Bounds on the pair-binding energy of an octagonal bipyramid in the attractive Hubbard model

The 10 sites have one orbital each, and the 24 bonds are 1–2–…–9, 1–8, 1–9, 1–10, 2–9, 2–10, 3–9, 3–10, 4–9, 4–10, 5–9, 5–10, 6–9, 6–10, 7–9, 7–10 and 8–10. The Hamiltonian is H = −t Σ hᵢⱼ + U Σ nᵢ↑nᵢ↓, where hᵢⱼ = Σσ (c†ᵢσ cⱼσ + h.c.) hops along a bond. Here t = 1 and U = −4, so energies are in units of t.

E(N) is the lowest energy of this finite lattice model with N electrons and any spin. We bound Δ = E(10) + E(8) − 2E(9).

Bounds are rounded outwards (lower ones down, upper ones up). Differences and percentages come from the printed numbers.

The one-electron levels are −5.1231, −1.4142 (twice), 0 (three times), 1.4142 (twice), 2 and 3.1231, so nine free electrons leave an open shell, with three in the three orbitals at 0.

energy | N = 8 | N = 9 | N = 10 | second difference
free electrons | −15.9030 | −15.9030 | −15.9030 | 0.0000
least interaction energy | −16 | −16 | −20 | −4
best determinant found (upper bounds) | −24.405 | −25.100 | −27.820 | −2.025
Lanczos vector (upper bounds) | −25.405 | −26.414 | −29.100 | −1.677

The Lanczos vectors have spins 0, 1/2 and 0. To prove Δ < 0, a lower bound on E(9) must exceed the mean of its neighbours' upper bounds, −27.2525. For each N we minimize ⟨H⟩ over moments for which ⟨A†B⟩ is a positive semidefinite matrix and ⟨A†(Σnᵢ − N)⟩ = 0, averaging over the 32 permutations of the sites that preserve H, and verify the dual solution in interval arithmetic. For N = 9 every multiplet has a member with total Sᶻ = ½, so that is fixed too. Rung 0 draws A and B from 1, cᵢσ, nᵢ, nᵢ↑nᵢ↓, cᵢ↑cᵢ↓ and the spins Sᵢ, and each later rung adds a family, all together with adjoints, spin-rotated images and i ↔ j.

rung | added | most moments | seconds | E(8) ≥ | E(9) ≥ | E(10) ≥ | Δ ≥ | Δ ≤
0 | – | 69 | 0.1 | −31.904 | −31.904 | −35.904 | −14.980 | 9.303
1 | nᵢ↓cᵢ↑ on the 10 sites | 95 | 0.1 | −26.673 | −28.201 | −30.567 | −4.412 | 1.897
2 | c†ⱼ↓cᵢ↑cᵢ↓ on the 24 bonds | 261 | 0.4 | −26.627 | −28.082 | −30.449 | −4.248 | 1.659
3 | nᵢcⱼ↑ on the 24 bonds | 503 | 1.4 | −25.837 | −27.312 | −29.630 | −2.639 | 0.119
4 | c†c and cc on all 45 pairs (the D, Q and G conditions) | 822 | 6.3 | −25.660 | −26.987 | −29.423 | −2.255 | −0.531
5 | c†ₖ↓cᵢ↑cᵢ↓ on the 21 pairs i, k two bonds apart | 1126 | 11 | −25.594 | −26.850 | −29.338 | −2.104 | −0.805
6 | nᵢcₖ↑ on the 21 pairs i, k two bonds apart | 1299 | 16 | −25.570 | −26.778 | −29.299 | −2.041 | −0.949
7 | Sᶻᵢcⱼ↑ + S⁻ᵢcⱼ↓ on the 24 bonds | 1804 | 32 | −25.538 | −26.743 | −29.271 | −1.981 | −1.019

Rung 4 is the first to prove Δ < 0, so no chemical potential makes N = 9 the ground state. Moving one electron between two separate copies that hold 9 each lowers their total energy by 1.019 to 1.981. Rung 7 shows that the determinants' −2.025 is too low. The last brackets on the three energies are 0.133, 0.329 and 0.171 wide, which makes that on Δ 0.962 wide, or 57% of the trial states' |Δ|.

Rung 7 gives these bounds when it is told less about the sector. With only the mean number fixed, it admits an equal mixture of 8 and 10 electrons, so no list of operators could prove Δ < 0.

rung 7 with | E(8) ≥ | E(9) ≥ | E(10) ≥ | Δ ≥ | Δ ≤
no condition on Sᶻ | −25.538 | −27.437 | −29.271 | −1.981 | 0.369
only ⟨Σnᵢ⟩ = N | −25.538 | −27.437 | −29.271 | −1.981 | 0.369

These are some of the last rung's uncertified moments, with the symmetry-averaged trial states' in brackets.

moment | N = 8 | N = 9 | N = 10
⟨n₁⟩ | 0.897 (0.905) | 0.955 (1.015) | 0.985 (0.982)
⟨n₉⟩ | 0.412 (0.379) | 0.679 (0.439) | 1.059 (1.070)
Σ⟨nᵢ↑nᵢ↓⟩ | 2.881 (2.845) | 3.175 (3.048) | 3.864 (3.825)

Around other electron numbers, rung 7 gives:

N | E(N) ≥ | E(N) ≤ | Δ ≥ | trial Δ | Δ ≤
5 | −18.132 | −18.005 | – | – | –
6 | −21.368 | −21.280 | 1.621 | 1.989 | 2.165
7 | −22.807 | −22.566 | −1.774 | −1.553 | −1.071
8 | −25.538 | −25.405 | 1.260 | 1.830 | 2.096
9 | −26.743 | −26.414 | −1.981 | −1.677 | −1.019
10 | −29.271 | −29.100 | 1.110 | 1.746 | 2.088
11 | −30.347 | −30.040 | −1.895 | −1.602 | −0.988
12 | −32.704 | −32.582 | 1.446 | 1.992 | 2.236
13 | −33.371 | −33.132 | – | – | –